A Delsarte–Yudin test of 4 mutually unbiased real bases in dimension 16 as a ground state of 1/r on ℝP¹⁵

N = 64 undirected axes in ℝ¹⁶ act as classical particles. Two at an angle θ have the distance r = sin θ. The energy E sums 1/r over all 2016 pairs, and E₀ is its minimum. The candidate is 4 of the 9 mutually unbiased bases that are known to exist here.

Bounds are rounded outwards (lower ones down, upper ones up). Unlike other decimals, differences from a bound (also as percentages) use its printed value.

A vector is orthogonal to the 15 others of its basis, and has squared overlap 1/16 with the 48 in other bases.

With t = cos²θ, a pair has f(t) = 1/(1 − t)^(1/2). The zonal polynomials of ℝP¹⁵ are P₁ = (16t − 1)/15, P₂ = (120t² − 36t + 1)/85, P₃ = (704t³ − 440t² + 60t − 1)/323, … Decimals are calculated from unrounded values, and then rounded.
t | partners n | f | P₁ | P₂ | P₃
0 | 15 | 1 | −1/15 | 1/85 | −1/323
1/16 | 48 | 1.03279556 | 0 | −5/544 | 77/20672
So E/N = ½ Σ n f = 32.2870934. The candidate's structure factors S_k = 1 + Σ n P_k are S₁ = 0, S₂ = 25/34, S₃ = 77/68, so it's a 1-design. Any configuration's S_k are sums of squares, and for h = Σ c_k P_k,
2E/N = 64c₀ − h(1) + Σ n (f − h) + Σ_(k≥1) c_k S_k.
A bound needs h ≤ f and c₁, c₂, … ≥ 0.

Interpolating f at its own 0, 1/16, 1/16 gives Newton coefficients 1, 0.524728944, 0.417525669, and h = 1.03551383 + 0.584898085 P₁ + 0.295747349 P₂. It proves E₀/N ≥ 32.1783, and misses the candidate by (c₂S₂)/2 ≈ 0.109.

With S₁ = 0 the 63 partners have the mean t = 1/21, so Jensen's inequality suggests a tangent there. At t = 1/21, f = 1.02469508 and f′ = 0.537964915, so the tangent is h = 1.03270051 + 0.504342108 P₁. The slack f − h = (t − 1/21)² f⁽²⁾(ξ)/2 is nonnegative, like every derivative of f. Hence E₀/N ≥ (64c₀ − h(1))/2 ≈ (64 × 1.03270051 − 1.5370426)/2, and
32.27789 ≤ E₀/N ≤ 32.28710.

These bounds differ by 0.00921, which is 2.6% of the 0.357 saved over random positions. Of the slack, 75.2% comes from t = 0 and 24.8% from t = 1/16. The candidate is not a ground state: numerical descent reaches a verified E/N ≤ 32.28356, which is below the candidate's E/N by 0.00353, or 38% of the gap. So 32.27789 ≤ E₀/N ≤ 32.28356.